The mixture A₅B₂C in a one-dimensional trap, with contact forces

Five bosons A of mass 3, two bosons B of mass 3 and one particle C of mass 1 move in ℝ, each with p²/2m + ½mx² (ħ = ω = 1). A pair at distance r has V = −0.5δ(r) for AA, V = −δ(r) for AB, V = 0.25δ(r) for AC, V = −0.5δ(r) for BB and V = −0.75δ(r) for BC. E is the ground-state energy.

Bounds, including those on the pairs' levels, are rounded outwards (lower ones down, upper ones up). The gap and percentages come from the printed numbers.

The total mass is 15 + 6 + 1 = 22. Post's identity makes H − 1/2 a sum of pair terms ½wp² + ½kr² + V, with k = mm′/22 and w = (m + m′)²/(22mm′). For gδ(r) the lowest level is η√(wk), where 2Γ(¾ − η/2)/Γ(¼ − η/2) = −γ and γ = g/(w³k)^¼.
pair | number | k | w | √(wk) | γ | η | level ≥
AA | 10 | 9/22 | 2/11 | 0.27273 | −2.245366 | −2.47393 | −0.6748
AB | 10 | 9/22 | 2/11 | 0.27273 | −4.490731 | −10.07099 | −2.7467
AC | 5 | 3/22 | 8/33 | 0.1818 | 1.1908 | 0.9397 | 0.1708
BB | 1 | 9/22 | 2/11 | 0.27273 | −2.245366 | −2.47393 | −0.6748
BC | 2 | 3/22 | 8/33 | 0.18182 | −3.572355 | −6.36147 | −1.1567
So E ≥ 0.5 − 10 × 0.6748 − 10 × 2.7467 + 5 × 0.1708 − 0.6748 − 2 × 1.1567 = −35.8492.

The internal kinetic energy of A₅ and B₂ can be reshared, since any normalized mix of pᵢ − P/N, pⱼ − P′/N′ and two species' relative momentum is conjugate to r, with P and P′ their total momenta. A share s from N bosons of total mass M gives like pairs w = 4s/M, and n unlike pairs √w = Σ√(s(N − 1)²/Mn) + √((M + M′)²/22MM′n). A gives 0.498 (was 15/22) to AA, 0.501 (was 3/11) to AB and 0.001 (was 1/22) to AC; B gives 0.775 (was 15/22) to AB, 0.176 (was 3/11) to BB and 0.049 (was 1/22) to BC (0.16 s to optimize).
pair | w, rounded down | √(wk) | γ | η | level ≥
AA | 0.498 × 4/15 ≥ 0.13280 | 0.2331 | −2.84195 | −4.0081 | −0.9343
AB | [√(0.501 × 8/75) + √(0.775 × 1/60) + √(49/2200)]² ≥ 0.24409 | 0.315998 | −3.6006636 | −6.463298 | −2.0424
AC | [√(0.001 × 16/75) + √(128/825)]² ≥ 0.16687 | 0.15085 | 1.5757 | 1.01768 | 0.1535
BB | 0.176 × 2/3 ≥ 0.11733 | 0.2191 | −3.11859 | −4.8375 | −1.0599
BC | [√(0.049 × 1/12) + √(49/264)]² ≥ 0.24474 | 0.18268 | −3.546973 | −6.27085 | −1.1456
Now E ≥ 0.5 − 10 × 0.9343 − 10 × 2.0424 + 5 × 0.1535 − 1.0599 − 2 × 1.1456 = −31.8506.

From above take exp(−½Σar²), with a = 4.5 for AA, 6.7 for AB, 0.14 for AC, 5.2 for BB and 0.21 for BC. A pair has ⟨r²⟩ = (1/2)R and ⟨δ⟩ = 1/√(πR), where R is its resistance in a network of conductances a. Modes within A have stiffness 5 × 4.5 + 2 × 6.7 + 1 × 0.14 = 36.04 and within B have stiffness 5 × 6.7 + 2 × 5.2 + 1 × 0.21 = 44.11. Energies are rounded up.
pair | R | (1/4)a(1/m + 1/m′) | (1/4)kR | ⟨V⟩ | all such pairs
AA | 2/36.04 ≈ 0.055494 | 0.7500 | 0.0057 | −1.1974 | −4.4170
AB | (4/5)/36.04 + (1/2)/44.11 + 1/67.26 ≈ 0.04840 | 1.1167 | 0.0050 | −2.5644 | −14.4270
AC | (4/5)/36.04 + 1/1.1174 ≈ 0.9171 | 0.0467 | 0.0313 | 0.1473 | 1.1265
BB | 2/44.11 ≈ 0.045341 | 0.8667 | 0.0047 | −1.3247 | −0.4533
BC | (1/2)/44.11 + 1/1.1128 ≈ 0.9100 | 0.0700 | 0.0311 | −0.4435 | −0.6848
With the centre of mass, E ≤ −18.3556.

So −31.8506 ≤ E ≤ −18.3556. The gap 13.4950 is 33% of the trial state's Σ|⟨V⟩| = 40.6, and resharing closed 23% of Post's. Gaussians of the unrounded widths overshoot the reshared levels by totals of 3.4086 for AA, 7.4380 for AB, 0.3529 for AC, 0.3868 for BB and 1.6009 for BC, leaving 0.3078 for the trial state's extra kinetic energy and rounding. Attraction wins, as E is below the free 4. Without the trap this state has internal energy −19.186 or less, so some of the atoms bind by themselves.

Changing only AB gives:
V for AB | A's share to AB | Post | reshared | upper
δ(r) | 0.049 | −4.903 | −2.901 | 4.170
−0.5δ(r) | 0.299 | −15.131 | −14.633 | −7.666
−2δ(r) | 0.69 | −118.375 | −86.381 | −52.544